Bounds on the lowest ²B₂ and ⁴B₂ levels of three electrons on three charges 3/2 (isosceles triangle with apex angle 120°, R = 1 bohr)

Three electrons move in the continuum around fixed point charges: X(1) and X(3) are each a distance R from X(2), at an angle of 120°, where R = 1. In atomic units Ĥ = h₁ + h₂ + h₃ + 1/r₁₂ + 1/r₁₃ + 1/r₂₃, with h = −∇²/2 − (3/2)/r_X(1) − (3/2)/r_X(2) − (3/2)/r_X(3). Energies omit the Coulomb energy among the centres, 2·(9/4)/1 + (9/4)/1.732 ≈ 5.799. The point group is C2v, with X(1) at (0, 0.87, −0.17), X(2) at (0, 0, 0.33) and X(3) at (0, −0.87, −0.17). In each of the sectors ²B₂ (transforming like y) and ⁴B₂, the levels are E₀ ≤ E₁ ≤ …, with each multiplet counted once. Enclose E₀.

Bounds are rounded outwards (lower ones and ρ down, upper ones up). Percentage gaps come from the printed numbers.

The simplest bound unites the centres. With the hydrogen-like g_A = −∇²/2 − 4.5/r_A, h = (1/3)g_X(1) + (1/3)g_X(2) + (1/3)g_X(3), so dropping the repulsion and filling each g's shells gives at least −22.78125 for doublets (1s² 2s) and −15.1875 for quartets (1s 2s 2p). The states of h below −0.48 are counted by the eigenvalues above 1 of its Birman–Schwinger kernel. Expanding that in 1518 Sturmians, with a bound on the rest, shows that eigenvalue number 31 is at most 0.962, so there are only 30: 13×a₁ + 7×b₂ + 7×b₁ + 3×a₂. Gaussian orbitals |i⟩ approximate those, and 6×a₁ + 3×b₂ + a₂ + 3×b₁ more allow for correlation. Bounds on their residuals prove h ≥ Σ eᵢ|i⟩⟨i| − 0.48(1 − P), where P projects on all 43. These are the main ones used below, with their radius about the centre of charge, their mean inverse distance from each kind of centre (which shows where they sit) and their e:

orbital | √⟨r²⟩ | ⟨1/r_X(1)⟩ | ⟨1/r_X(2)⟩ | e
1a₁ | 0.891 | 1.14 | 1.66 | −4.154
1b₂ | 1.27 | 1.25 | 0.91 | −2.836
2a₁ | 1.48 | 0.80 | 1.04 | −2.113
1b₁ | 1.65 | 0.67 | 0.77 | −1.893
3a₁ | 2.2 | 0.58 | 0.73 | −1.601
4a₁ | 2.2 | 0.65 | 0.55 | −1.305
2b₂ | 2.6 | 0.52 | 0.50 | −1.172
1a₂ | 2.5 | 0.50 | 0.48 | −1.133
3b₂ | 2.9 | 0.48 | 0.44 | −1.129
5a₁ | 2.8 | 0.42 | 0.45 | −1.033

Without repulsion a configuration has its bare energy, the sum of its e. Bazley's projection restores part of the repulsion: by Cauchy–Schwarz, 1/r₁₂ is at least the operator that is (Q r₁₂ Q)⁻¹ on a set Q of orbital pairs and 0 elsewhere. One use of it is to split Ĥ into pairs, as half the sum of hᵢ + hⱼ + 2/rᵢⱼ. Each term is then above −5.718 (³B₂) as a triplet and −6.408 (¹A₁) as a singlet. That gives (3/4)(−5.718 − 6.408) ≥ −9.095 for doublets, which have on average 3/2 pairs of each kind, and (3/2)(−5.718) ≥ −8.577 for quartets, whose three pairs are all triplets. With the three projected repulsions kept together, a state with an electron outside P is only known to lie above the other two electrons' bound plus that electron's −0.48. That is a ceiling on the bounds, at −7.298 − 0.48 = −7.778 for doublets and −6.334 − 0.48 = −6.814 for quartets. With all pairs in Q, the sectors with the lowest bounds are:

sector | lowest configuration | bare | configurations | E₀ ≥
²B₂ | (1a₁)² 1b₂ | −4.154 − 4.154 − 2.836 = −11.144 | 6620 | −8.706
²A₁ | (1a₁)² 2a₁ | −4.154 − 4.154 − 2.113 = −10.421 | 7184 | −8.144
²B₁ | (1a₁)² 1b₁ | −4.154 − 4.154 − 1.893 = −10.201 | 6620 | −8.035
²A₂ | (1a₁)² 1a₂ | −4.154 − 4.154 − 1.133 = −9.441 | 6064 | ceiling
⁴B₂ | 1a₁ 1b₂ 2a₁ | −4.154 − 2.836 − 2.113 = −9.103 | 3100 | −7.273
⁴A₂ | 1a₁ 1b₂ 1b₁ | −4.154 − 2.836 − 1.893 = −8.883 | 2948 | −7.128
⁴A₁ | 1a₁ 1b₂ 2b₂ | −4.154 − 2.836 − 1.172 = −8.162 | 3193 | ceiling
⁴B₁ | 1a₁ 2a₁ 1b₁ | −4.154 − 2.113 − 1.893 = −8.160 | 3100 | ceiling

The next bare energies in ²B₂ are (1a₁)² 2b₂ at −9.480, (1a₁)² 3b₂ at −9.437 and 1a₁ 1b₂ 2a₁ at −9.103. The next bare energies in ⁴B₂ are 1a₁ 1b₂ 3a₁ at −8.591, 1a₁ 1b₂ 4a₁ at −8.295 and 1a₁ 1b₂ 5a₁ at −8.023. With Q limited to pairs of the lowest orbitals (20 s in all), the ceiling and the first two levels' bounds are:

orbitals | ²B₂ ceiling | E₀ ≥ | E₁ ≥ | ⁴B₂ ceiling | E₀ ≥ | E₁ ≥
2 | −7.890 | −8.919 | −8.583 | −6.873 | −8.507 | −7.995
3 | −7.878 | −8.902 | −8.571 | −6.870 | −7.992 | −7.696
4 | −7.874 | −8.898 | −8.567 | −6.870 | −7.992 | −7.696
6 | −7.851 | −8.857 | −8.544 | −6.854 | −7.408 | −7.369
9 | −7.848 | −8.838 | −8.027 | −6.846 | −7.400 | −7.352
13 | −7.844 | −8.833 | −8.023 | −6.846 | −7.344 | −7.189
30 | −7.834 | −8.814 | ceiling | −6.839 | −7.331 | −7.074
36 | −7.826 | −8.789 | ceiling | −6.835 | −7.314 | −7.066
43 | −7.778 | −8.706 | ceiling | −6.814 | −7.273 | −7.031

For a normalized ψ of K symmetrized correlated Gaussians, λ = ⟨Ĥ⟩ is an upper bound and r = (Ĥ − λ)ψ is the residual. If λ < ρ ≤ E₁, then (Ĥ − E₀)(Ĥ − ρ) ≥ 0, which gives Temple's E₀ ≥ λ − ‖r‖²/(ρ − λ). Even with half its kinetic energy, h is certified to stay above −5.6. So with T the electrons' kinetic energy and any s > 0, Ĥ + c ≥ (T + s)/2 for c = 16.8 + s/2. Dividing the product by Ĥ + c discounts the residual's short wavelengths, and gives the weighted bound E₀ ≥ λ − μ(ρ + c)/(ρ − λ) for a certified μ ≥ 2⟨r|(T + s)⁻¹|r⟩. Both norms are rounded up far enough to cover the rounding of λ.

²B₂ has ρ = −7.778, s = 5 and c = 19.3:

K | λ | ‖r‖² | μ | Temple's bound | weighted bound | seconds
4 | −8.493 | 6.43 | 0.205 | −17.49 | −11.797 | 0.2
8 | −8.570 | 4.29 | 0.0837 | −13.99 | −9.788 | 0.5
16 | −8.607 | 2.82 | 0.0340 | −12.01 | −9.080 | 1.2
32 | −8.620 | 1.77 | 0.0119 | −10.73 | −8.783 | 3.7
64 | −8.6249 | 0.985 | 0.00389 | −9.79 | −8.6779 | 11
128 | −8.6262 | 0.565 | 0.000931 | −9.293 | −8.6389 | 48
256 | −8.62662 | 0.278 | 0.000208 | −8.955 | −8.62945 | 190

In the last row ρ − λ = 0.84862, so the weighted bound subtracts 0.000208·11.522/0.84862 ≤ 0.00283.

⁴B₂ has ρ = −7.031, s = 5 and c = 19.3:

K | λ | ‖r‖² | μ | Temple's bound | weighted bound | seconds
4 | −7.058 | 5.44 | 0.223 | −208.6 | −108.391 | 0.2
8 | −7.173 | 4.24 | 0.104 | −37.1 | −16.159 | 0.5
16 | −7.217 | 2.88 | 0.0466 | −22.8 | −10.291 | 1.3
32 | −7.237 | 1.85 | 0.0166 | −16.22 | −8.226 | 4.2
64 | −7.244 | 1.05 | 0.00515 | −12.18 | −7.541 | 13
128 | −7.2465 | 0.616 | 0.00142 | −10.11 | −7.3274 | 51
256 | −7.2471 | 0.269 | 0.000341 | −8.50 | −7.2665 | 200

In the last row ρ − λ = 0.2161, so the weighted bound subtracts 0.000341·12.269/0.2161 ≤ 0.0194.

Here are the lower bounds together. In brackets is each one's gap to the best upper bound, relative to the ionization energy (the ion's ground energy, from a separate trial function, less this level's upper bound: −7.251 + 8.626 = 1.375 for ²B₂) and the mean electron repulsion (1.704 for ⁴B₂).

method | ²B₂ | ⁴B₂
united centres | −22.782 (1029%) | −15.188 (466%)
bare | −11.144 (183%) | −9.103 (109%)
pairs | −9.095 (34%) | −8.577 (78%)
Bazley, 43 orbitals | −8.706 (5.8%) | −7.273 (1.5%)
Temple | −8.955 (24%) | −8.50 (74%)
weighted | −8.62945 (0.21%) | −7.2665 (1.1%)
E₀ ∈ | [−8.62945, −8.62662] | [−7.2665, −7.2471]

⁴B₂ − ²B₂ is in [1.36012, 1.38235], and the first row whose bound on ⁴B₂ proves that order is "pairs". Adding at least 5.799 for the centres puts ²B₂ above −2.831, at least 0.544 above separated centres with one 1s electron on a charge 3/2, one 1s electron on another charge 3/2 and one 1s electron on another charge 3/2 (−9/8 − 9/8 − 9/8 = −3.375). Adding at least 5.799 for the centres puts ⁴B₂ above −1.468, at least 1.907 above separated centres with one 1s electron on a charge 3/2, one 1s electron on another charge 3/2 and one 1s electron on another charge 3/2. The lowest doublet is ²B₂, as the same methods give ²A₁ ≥ −8.144, ²B₁ ≥ −8.035 and at least −7.778 in every other sector. The lowest quartet is ⁴B₂, as the same methods give ⁴A₂ ≥ −7.128 and at least −6.814 in every other sector. The last trial functions have these means, which are not bounds (Σ runs over the electrons or their pairs, and equivalent centres are averaged):

state | kinetic energy | r₁₂ | Σ1/rᵢⱼ | Σ1/r_X(1) | Σ1/r_X(2)
²B₂ | 4.660 | 1.66 | 2.288 | 3.309 | 3.765
⁴B₂ | 4.783 | 2.07 | 1.704 | 2.960 | 3.235